Bounds on the magnetization of the depleted Kondo model on a chain with four-rings, 7-rings and four sites per cell at n = 5/4

Spin-½ electrons move on an infinite one-dimensional lattice with sites A, B, C and D in each cell. Each site i of kind A also has a localized spin ½, labelled i′. Each cell's bonds, with the far end's cell offset in brackets, are of five types:
  α: A–B
  β: A–C
  γ: B–D
  δ: B–D(1), D–B(1)
  ζ: C–C(1)
Coordination numbers are 2 for A, 4 for B, and 3 for C and D.

  H = −Σ_bonds t T_ij + Σ_sites J_K S_i·S_i′,

with T_ij = Σ_σ (c†_iσ c_jσ + h.c.), n_i = n_i↑ + n_i↓ and S_i the spin at i. Here t = 1; J_K = 1 on A; J_K = 0 on B, C and D. There are n = 5/4 electrons per site, or 5 per cell. Let m be twice the total Sᶻ per site, and e(m) the lowest energy per site at that m. How large can m be in a ground state, with and without a field term −b m?

Bounds are rounded outwards (lower ones down, upper ones up), the lines' intercepts down and trial values Φ up. Percentages come from the printed numbers, and the percentage of saturation is rounded up.

Lower bounds come from Anderson's argument. In a symmetry-averaged state equivalent terms have equal means, so one cell of H − μ Σ n_i − 2bSᶻ has the same mean as any cluster operator h with the same total coefficient for each type of term. That mean is at least the lowest level of h over all particle numbers, or the sum of these if several clusters share h. The coefficients are optimized on the sites A0 B0 C0 C1 (I) and B0 B1 D1 B2 (II), and then on A0 B0 C0 D0 D1 and C0 A1 B1 C1 C2, there with T_ij and S_i·S_j allowed on further pairs, in 1 s a point. Sites are named by position, so B1 is site B of cell 1. Upper bounds are from matrix-product states of bond dimension up to 56. The gap between the two is given relative to the energy 1.132 that the lowest trial state gains over uncorrelated sites, filled at random so as to minimize just the on-site terms. These have energy −0.188.

At m = 1/4, with sites numbered from 1 as listed, the coefficients on four sites, at μ = 0.83 and b = 0.21, round to
  h on I = −T_12 − T_13 − T_34 + S_1·S_1′ − 0.83 n_1 − 0.73 n_2 − 0.52 n_3 − 0.31 n_4 − 0.42 Sᶻ_1 − 0.42 Sᶻ_1′ − 0.21 Sᶻ_2 − 0.31 Sᶻ_3 − 0.11 Sᶻ_4.
  h on II = −T_23 − 2(T_13 + T_34)/2 − 0.07(n_1 + n_4)/2 − 0.03 n_2 − 0.83 n_3 − 0.14(Sᶻ_1 + Sᶻ_4)/2 − 0.07 Sᶻ_2 − 0.42 Sᶻ_3.
With 0, 1, 2, … electrons the lowest levels are about −0.21, −2.68, −4.80, −6.05, −7.139, −7.140, −7.06, −6.09, −4.99 on I; 0.00, −2.35, −4.42, −4.49, −4.559, −4.559, −4.555, −3.31, −1.86 on II. The proved minima give e ≥ [−7.1403 − 4.5587 + 0.83 × 5 + 0.21]/4 ≥ −1.835. A separate certificate, not shown, has less rounded coefficients, and its own minima over all particle numbers give −1.834.

At m = 5/6, the coefficients on four sites, at μ = 1.09 and b = 2.15, round to
  h on I = −T_12 − T_13 − T_34 + S_1·S_1′ − 1.09 n_1 + 0.19 n_2 − 0.74 n_3 − 0.35 n_4 − 4.3 Sᶻ_1 − 4.3 Sᶻ_1′ − 1.3 Sᶻ_2 − 2.99 Sᶻ_3 − 1.31 Sᶻ_4.
  h on II = −T_23 − 2(T_13 + T_34)/2 − 0.85(n_1 + n_4)/2 − 0.43 n_2 − 1.09 n_3 − 2(Sᶻ_1 + Sᶻ_4)/2 − Sᶻ_2 − 4.3 Sᶻ_3.
The levels are about −2.15, −6.13, −8.39, −9.31, −9.762, −9.761, −9.757, −8.49, −6.13 on I; 0.00, −4.17, −5.40, −6.33, −7.254, −7.254, −7.18, −7.11, −4.74 on II. The proved minima give e ≥ [−9.7616 − 7.2543 + 1.09 × 5 + 2.15 × 10/3]/4 ≥ −1.100.

The table's other lower bounds, including all those on 5 sites, come from separate certificates that are not shown. Unless stated otherwise, what follows uses the better lower bound in each row. Full polarization is m = 1. Each certificate holds at every m, as a line of slope b below e(m).
m | lower bound, 4 sites | lower bound, 5 sites | upper bound | gap | the better bound's line
0 | −1.871 | −1.837 | −1.320 | 46% | −1.837
1/4 | −1.834 | −1.813 | −1.311 | 44% | −1.881 + 0.27m
1/2 | −1.734 | −1.671 | −1.261 | 36% | −2.312 + 1.282m
2/3 | −1.443 | −1.419 | −1.092 | 29% | −2.629 + 1.814m
3/4 | −1.275 | −1.260 | −0.983 | 24% | −2.743 + 1.977m
5/6 | −1.100 | −1.090 | −0.858 | 20% | −2.85 + 2.111m
1 | −0.707 | −0.692 | −0.500 | 17% | –
At full polarization any large enough b will do, so no line is listed.

Without a field, no line may lie above a trial energy at the ground state's m. Here the state with m = 0 reaches −1.320, so m ≤ (−1.320 + 2.743)/1.977 ≤ 0.72. That is 72% of saturation at most. By convexity and spin reversal e(0) is the minimum, so full polarization costs at least −0.692 + 1.320 = 0.628 and at most −0.500 + 1.837 = 1.337 per site. To beat the state with m = 2/3, saturation needs b ≥ (−0.692 + 1.092)/(1/3) ≥ 1.200.

In a field, m minimizes e − bm. A line a + sm and a trial value Φ of e − bm then require a + (s − b)m ≤ Φ.
  At b = 0.4 the state with m = 1/2 reaches −1.461, so m ≤ (−1.461 + 2.850)/(2.111 − 0.4) ≤ 0.82.
  At b = 0.8 the state with m = 1/2 reaches −1.661, so m ≤ (−1.661 + 2.850)/(2.111 − 0.8) ≤ 0.91.
  At b = 1.3 the state with m = 2/3 reaches −1.958, so m ≥ (−1.958 + 1.837)/(0 − 1.3) ≥ 0.09.
  At b = 1.7 the state with m = 5/6 reaches −2.274, so m ≥ (−2.274 + 1.881)/(0.27 − 1.7) ≥ 0.27.

Convexity also brackets the field that holds a given m between chords (lower limits under 0.01 are left out):
  m = 1/4: b ≤ (−0.858 + 1.813)/(7/12) ≤ 1.64
  m = 1/2: b ≤ (−0.500 + 1.671)/0.5 ≤ 2.35
  m = 2/3: b ≤ (−0.500 + 1.419)/(1/3) ≤ 2.76
  m = 3/4: b ≥ (−1.260 + 1.311)/0.5 ≥ 0.10 and b ≤ (−0.500 + 1.260)/0.25 ≤ 3.04
  m = 5/6: b ≥ (−1.090 + 1.261)/(1/3) ≥ 0.51 and b ≤ (−0.500 + 1.090)/(1/6) ≤ 3.54